Ground state of a quantum graph with one independent loop and five Dirichlet ends

The wires are AB, AC, BD, BE, EF, EG, EH, GL, HI, HJ, IK, KL, AO, GO, IO, KO, LO of length 1. On each, the Hamiltonian is −d²/dx². At an end marked O, ψ = 0. At the vertices A to L, ψ is continuous and its outgoing slopes add up to zero. Bound the lowest level λ₁.

Bounds are rounded outwards (lower ones down, upper ones up), and the tabulated energies are rounded up. Gaps come from the printed bounds.

The total length is 17, and cutting AC, BD, EF or HJ would isolate a part from O, so rearrangement onto an interval with one free end gives λ₁ ≥ π²/1156 ≥ 0.00853.

The torsion function w solves −w″ = 1. Its vertex values, named after the vertices, obey Σ(own − neighbour's)/ℓ = Σℓ/2, summed over a vertex's wires, of lengths ℓ:

6A − 2B − 2C = 3
−2A + 6B − 2D − 2E = 3
−2A + 2C = 1
−2B + 2D = 1
−B + 4E − F − G − H = 2
−2E + 2F = 1
−2E + 6G − 2L = 3
−2E + 6H − 2I − 2J = 3
−2H + 6I − 2K = 3
−2H + 2J = 1
−2I + 6K − 2L = 3
−2G − 2K + 6L = 3

So (A, B, C, D, E, F, G, H, I, J, K, L) = (1343, 1986, 1518, 2161, 1929, 2104, 1085, 1841, 1053, 2016, 793, 801)/350.

wire | ℓ | w, with x from the first end | maximum | ∫w | ∫w²
AB | 1 | 1343/350 + 409x/175 − x²/2 | 5.674 at B | 4.839 | 23.699
AC | 1 | 1343/350 + x − x²/2 | 4.337 at C | 4.170 | 17.415
BD | 1 | 993/175 + x − x²/2 | 6.174 at D | 6.008 | 36.114
BE | 1 | 993/175 + 59x/175 − x²/2 | 5.731 at x = 59/175 | 5.676 | 32.223
EF | 1 | 1929/350 + x − x²/2 | 6.011 at F | 5.845 | 34.183
EG | 1 | 1929/350 − 669x/350 − x²/2 | 5.511 at E | 4.389 | 19.750
EH | 1 | 1929/350 + 87x/350 − x²/2 | 5.542 at x = 87/350 | 5.469 | 29.917
GL | 1 | 31/10 − 109x/350 − x²/2 | 31/10 at G | 2.778 | 7.771
HI | 1 | 263/50 − 613x/350 − x²/2 | 5.260 at H | 4.218 | 18.212
HJ | 1 | 263/50 + x − x²/2 | 144/25 at J | 5.593 | 31.308
IK | 1 | 1053/350 − 17x/70 − x²/2 | 3.009 at I | 2.720 | 7.448
KL | 1 | 793/350 + 183x/350 − x²/2 | 2.402 at x = 183/350 | 2.360 | 5.573
AO | 1 | 1343/350 − 584x/175 − x²/2 | 3.837 at A | 2.002 | 5.236
GO | 1 | 31/10 − 13x/5 − x²/2 | 31/10 at G | 49/30 | 3.470
IO | 1 | 1053/350 − 439x/175 − x²/2 | 3.009 at I | 1.588 | 3.276
KO | 1 | 793/350 − 309x/175 − x²/2 | 2.266 at K | 1.216 | 1.908
LO | 1 | 801/350 − 313x/175 − x²/2 | 2.289 at L | 1.228 | 1.945

For a positive function, the least value of −w″/w is a lower bound (Barta), so λ₁ ≥ 1/max w ≥ 0.1619. As a trial state, w gives λ₁ ≤ ∫w/∫w² ≈ 61.73/279.4, at most 0.2210.

A bound on λ₂ comes from the trace of the Green function. Between vertices it is the inverse R of the conductance matrix, and 350R has the lower triangle

A: 263
B: 176 352
C: 263 176 613
D: 176 352 176 702
E: 89 178 89 178 267
F: 89 178 89 178 267 617
G: 35 70 35 70 105 105 175
H: 56 112 56 112 168 168 70 322
I: 23 46 23 46 69 69 35 126 183
J: 56 112 56 112 168 168 70 322 126 672
K: 13 26 13 26 39 39 35 56 73 56 163
L: 16 32 16 32 48 48 70 42 36 42 66 162

Setting ψ = 0 at all vertices lowers no level, and reduces Σ1/λₙ by T = Σℓ(Rᵤᵤ + Rᵤᵥ + Rᵥᵥ)/3 = (791 + 1139 + 1406 + 797 + 1151 + 547 + 757 + 407 + 631 + 1316 + 419 + 391 + 263 + 175 + 183 + 163 + 162)/1050 = 1783/175. It leaves the lowest levels π² and π². So 1/λ₁ ≤ T + 1/π², or λ₁ ≥ 0.09718, and 1/λ₂ ≤ T + 2/π² − 1/0.2210, or λ₂ ≥ 0.17. That fails to clear 0.2210.

Grounding one more vertex (ψ = 0 there) gives a lowest level of at most λ₂. The new torsion function peaks at 4.943 for A, 87/22 for B, 5.382 for C, 4.775 for D, 5/2 for E, 4.440 for F, 4.934 for G, 4.345 for H, 5.418 for I, 73/14 for J, 5.813 for K and 103/18 for L. With E grounded it has A = 2, B = 2, C = 5/2, D = 5/2, F = 1/2, G = 83/89, H = 319/178, I = 141/89, J = 204/89, K = 130/89, L = 231/178 and peaks at C and at D, so Barta gives λ₂ ≥ 0.400.

With more digits, the energy of w is 61.73238/279.4491 ≈ 0.220907, and its variance is 17/279.4491 − 0.220907² ≈ 0.012034. Temple's bound is 0.220907 − 0.012034/(0.4 − 0.220907), so λ₁ ≥ 0.1537, no better than Barta's 0.1619. Each further step solves −v″ = w and replaces w by v. The table gives its energy and variance, and Temple's bound both with λ₂ ≥ 0.4 and with λ₂ ≥ 0.541, which an exact count of levels proves.

step | upper | variance | lower, with 0.4 | with 0.541 | smaller gap/upper | time so far
1 | 0.2210 | 0.012034 | 0.1537 | 0.1833 | 17% | <1 ms
2 | 0.21315 | 0.000273 | 0.21168 | 0.21231 | 0.39% | 3 ms
3 | 0.21279511 | 1.4624×10⁻⁵ | 0.212716 | 0.212750 | 0.021% | 6 ms
4 | 0.2127702 | 1.26×10⁻⁶ | 0.2127634 | 0.2127663 | 0.0018% | 8 ms